Closed-form bounds for a C₂₄H₁₈ hydrocarbon with four hexagons in the Hubbard model

The molecule is C₂₄H₁₈, with the SMILES C(=Cc1ccc(-c2cccc3ccccc23)cc1)c1ccccc1. Its 24 carbons, numbered in that order, have one π orbital each, and the 27 bonds are 1–2–…–16, 17–18, 19–20–21–22–23–24, 1–19, 3–18, 6–17, 7–16, 11–16 and 19–24. The Hamiltonian is H = −t Σ hᵢⱼ + U Σ nᵢ↑nᵢ↓, where hᵢⱼ = Σσ (c†ᵢσ cⱼσ + h.c.) hops along a bond. Here t = 1 and U = 3, so energies are in units of t.

We bracket E₀, the lowest energy of this finite lattice model with 24 π electrons, from the bond graph and its spectrum. Working figures are rounded, while bounds come from interval arithmetic.

Bounds are rounded outwards (lower ones down, upper ones up), and working figures to the nearest. Gaps and percentages come from the printed bounds, and a percentage after “at least” is rounded down.

The graph is bipartite, with the 12 atoms 1, 3, 5, 7, 9, 11, 13, 15, 17, 20, 22 and 24 on one sublattice and 12 on the other, so by Lieb's theorem the ground state has spin 0. Its adjacency matrix A has no zero eigenvalues, and the eigenvalues are ±x, where y = x² solves y¹² − 27y¹¹ + 315y¹⁰ − … + 144 = 0. So x = 2.4210, 2.2021, 2.0804, 1.7321, 1.5309, 1.3419, 1.0937, 1 (three times), 0.6697 and 0.4151. Dropping the repulsion gives E₀ ≥ −2Σx ≥ −32.974.

At half filling the repulsion equals 1.5Σ(nᵢ − 1)². Give each atom all of its repulsion and half of each hop. Its d neighbours act as one orbital with hopping √d/2, so that star's lowest energy is 0.75 − √(0.5625 + d). With 18 of degree 2 and six of degree 3, E₀ ≥ −18×0.8508 − 6×1.1375 = −22.1394.

Langer and Mattis's bound splits H − 18 by spin, into two copies of Tσ + 0.75Σsᵢ(nᵢσ − ½), where Tσ is one spin's hopping and sᵢ = 2nᵢ,−σ − 1 = ±1 is conserved. With s the diagonal matrix of those signs, each is at least −½tr√(A² + 0.5625 − 0.75(As + sA)). Changing sign on one sublattice reverses only the last term, so by concavity it can be dropped:
E₀ ≥ 18 − tr√(A² + 0.5625) ≈ 18 − 2(2.5345 + 2.3263 + 2.2115 + 1.8875 + 1.7047 + 1.5373 + 1.3262 + 3×1.2500 + 1.0055 + 0.8572) = −20.2814, and the certified bound is E₀ ≥ −20.282.

For upper bounds, let the two spins fill the negative levels of −A with opposite staggered potentials ±Δ. At Δ = 0.8, with ω = √(x² + Δ²), each eigenvalue ±x contributes −x²/ω to the hopping energy and Δ/ω to the total staggered moment.

x | eigenvalues | ω | x²/ω | Δ/ω
2.4210 | 2 | 2.5498 | 2.2987 | 0.3138
2.2021 | 2 | 2.3429 | 2.0698 | 0.3415
2.0804 | 2 | 2.2289 | 1.9418 | 0.3589
1.7321 | 2 | 1.9079 | 1.5725 | 0.4193
1.5309 | 2 | 1.7273 | 1.3568 | 0.4632
1.3419 | 2 | 1.5623 | 1.1526 | 0.5121
1.0937 | 2 | 1.3551 | 0.8827 | 0.5904
1.0000 | 6 | 1.2806 | 0.7809 | 0.6247
0.6697 | 2 | 1.0433 | 0.4299 | 0.7668
0.4151 | 2 | 0.9013 | 0.1912 | 0.8876

The hopping energy is −28.4774, and the moment per atom is m = 0.54398. Each atom's double occupancy is (1 − mᵢ²)/4, and uneven moments only lower the total, so this spin-density wave's repulsion is at most 18(1 − m²) ≈ 12.6735, and E₀ ≤ −15.803. A self-consistent unrestricted determinant reaches −15.839, with |n↑ − n↓| = 0.63 (1, 2), 0.60 (10), 0.59 (4, 8, 12, 15, 18, 20, 24), 0.58 (5, 17), 0.57 (9, 13, 14, 22), 0.56 (21, 23), 0.50 (7), 0.49 (6), 0.48 (3), 0.47 (19) and 0.46 (11, 16) on the atoms in brackets.

The free determinant Φ can also be mixed with Σ(nᵢ↑ − ½)(nᵢ↓ − ½)Φ. Φ's bond orders pᵢⱼ = (sign A)ᵢⱼ are 0.813 (1–2), 0.434 (1–19), 0.441 (2–3), 0.591 (3–4), 0.697 (4–5), 0.600 (5–6), 0.396 (6–7), 0.662 (7–8), 0.509 (7–16), 0.620 (8–9), 0.713 (9–10), 0.551 (10–11), 0.555 (11–12), 0.523 (11–16), 0.723 (12–13), 0.607 (13–14), 0.718 (14–15), 0.569 (15–16), 0.600 (19–20), 0.682 (20–21) and 0.656 (21–22) up to symmetry. Before rounding, they have Σp⁴ = 4.390 over all pairs and Σp³ = 6.582 over bonds. By Wick's theorem the new state has norm² v = (24 + 2×4.390)/16 = 2.049, and lies (32.974 + 2×6.582)/(4v) = 5.629 above Φ. This two-state mixture has about −14.974 + 2.8145 − √(2.8145² + 9v), and gives E₀ ≤ −17.293.

A product of singlets puts the six-electron ground state on the hexagons {3, 4, 5, 6, 17, 18}, {7, 8, 9, 10, 11, 16} and {19, 20, 21, 22, 23, 24} (at most −4.4333 each) and the two-electron one on 1–2, 12–13 and 14–15 (1.5 − √6.25 = −1.0000 each). The other six bonds average to zero, so E₀ ≤ −16.299.

With the two-state mixture, −20.282 ≤ E₀ ≤ −17.293, a gap of 17% of that state's binding energy from separate atoms. A matrix-product state of bond dimension 200 reaches −18.578, so at least 42% of that gap is on the upper side. Redoing the closed-form constructions at other U, with Δ retuned (to 0, the free determinant, for U ≤ 2), gives:

U | E₀ ≥ | ≤ spin-density wave | ≤ two-state mixture | ≤ product of singlets | gap to the best of these
0.5 | −30.147 | −29.973 | −30.063 | −27.122 | 0.28%
1 | −27.651 | −26.973 | −27.316 | −24.487 | 1.2%
2 | −23.515 | −20.973 | −22.173 | −19.936 | 6.1%
4 | −17.719 | −12.476 | −12.538 | −13.491 | 31%
8 | −11.427 | −6.606 | 6.050 | −7.560 | 51%
16 | −6.410 | −3.356 | 42.768 | −3.919 | 64%